Lattice gas on a chain with the infinite-range repulsion 1296/r⁴, altered at short range

Each site of an infinite chain holds at most one classical particle, and every pair at distance r costs V(r) = 1296/r⁴, except that V(1) = 5, V(2) = 5 and V(3) = 5. Bound the least energy per site, E₀, over all configurations of density θ = 3/11, 1/3, 5/11 or 2/3.

Bounds, including those on the terms of a sum, are rounded outwards (lower ones down, upper ones up). Gaps come from the printed bounds.

Number the particles along the chain. The distance from one to its k-th successor is an integer with mean k/θ. If a potential U is convex, Jensen's inequality says that it costs least when that distance takes only the two nearest integers. Summing over k gives Hubbard's lower bound.

Here V = 5, 5, 5, 81/16, 2.0736, 1, … is not convex, as its second difference is −3.0514 at r = 4. The greatest convex U below V differs from it in U(2) = 21/5, U(3) = 17/5, U(4) = 13/5 and U(5) = 9/5.

Another bound treats distances below R exactly, by a linear program over the frequencies of R-site windows. The positive tail can be dropped, or kept as a convex potential by extending it linearly inwards. For R = 4 the extension is 14.0292, 11.0403 and 8.0514 at r = 1, 2 and 3, which leaves −9.0292, −6.0403 and −3.0514 for the windows. Hubbard's bound on the convex part is then added to theirs.

At θ = 3/11, k = 1 to 3 cost at least (U(3) + 2U(4))/3 ≥ 2.866666, (2U(7) + U(8))/3 ≥ 0.465318 and U(11) ≥ 0.088518 per particle. Each further 3 in k adds 11 to the distances, and all those terms add at least 0.054008. The sum, times θ, gives E₀ ≥ 0.94759. The most even pattern, 10010001000 repeated, has E ≤ 1.54078. Domains that repeat 1100000100000 on 13/55 and 1100000 on 42/55 of the chain do better, with E ≤ 0.97890. So Hubbard's bound leaves a gap of 3.2% of that energy. The table gives the lower bounds from windows, with their gaps.

R | tail dropped | tail kept
4 | 0.15151 (85%) | −3.12389 (419%)
6 | 0.63636 (35%) | 0.94759 (3.2%)
8 | 0.89540 (8.5%) | 0.95519 (2.4%)
10 | 0.95373 (2.6%) | 0.97036 (0.87%)

So 0.97036 ≤ E₀ ≤ 0.97890.

At θ = 1/3, k = 1 costs at least U(3) = 3.4 per particle. Each further step in k adds 3 to the distances, and all those terms add at least 1.3171. The sum, times θ, gives E₀ ≥ 1.5723. The most even pattern, 100 repeated, has E ≤ 2.1058. Repeating 110000 does better, with E ≤ 1.6588. So Hubbard's bound leaves a gap of 5.2%.

R | tail dropped | tail kept
4 | 0.5555 (67%) | −2.9175 (276%)
6 | 1.1789 (29%) | 1.6179 (2.5%)
8 | 1.6022 (3.4%) | 1.6354 (1.4%)
10 | 1.6022 (3.4%) | 1.6568 (0.12%)

So 1.6568 ≤ E₀ ≤ 1.6588.

At θ = 5/11, k = 1 to 5 cost at least (4U(2) + U(3))/5 = 4.04, (3U(4) + 2U(5))/5 = 2.28, (2U(6) + 3U(7))/5 ≥ 0.723865, (U(8) + 4U(9))/5 ≥ 0.221305 and U(11) ≥ 0.088518 per particle. Each further 5 in k adds 11 to the distances, and all those terms add at least 0.109824. The sum, times θ, gives E₀ ≥ 3.3925. The most even pattern, 10101010100 repeated, has E ≤ 4.5503. Domains that repeat 1110000 on 7/22 and 111100001110000 on 15/22 of the chain do better, with E ≤ 3.7359. So Hubbard's bound leaves a gap of 9.2%.

R | tail dropped | tail kept
4 | 1.8181 (51%) | −1.2127 (132%)
6 | 3.0100 (19%) | 3.6943 (1.1%)
8 | 3.5035 (6.2%) | 3.6943 (1.1%)
10 | 3.6635 (1.9%) | 3.7192 (0.45%)

So 3.7192 ≤ E₀ ≤ 3.7359.

At θ = 2/3, k = 1 to 2 cost at least (U(1) + U(2))/2 = 4.6 and U(3) = 3.4 per particle. Each further 2 in k adds 3 to the distances, and all those terms add at least 4.1359. The sum, times θ, gives E₀ ≥ 8.0906. The most even pattern, 110 repeated, has E ≤ 10.3361. Repeating 111100 does better, with E ≤ 9.8891. So Hubbard's bound leaves a gap of 18%.

R | tail dropped | tail kept
4 | 5.5555 (44%) | 5.3128 (46%)
6 | 8.5576 (13%) | 9.8482 (0.41%)
8 | 9.4941 (4.0%) | 9.8657 (0.24%)
10 | 9.6654 (2.3%) | 9.8871 (0.020%)

So 9.8871 ≤ E₀ ≤ 9.8891.

The linear programs took 0.6 s.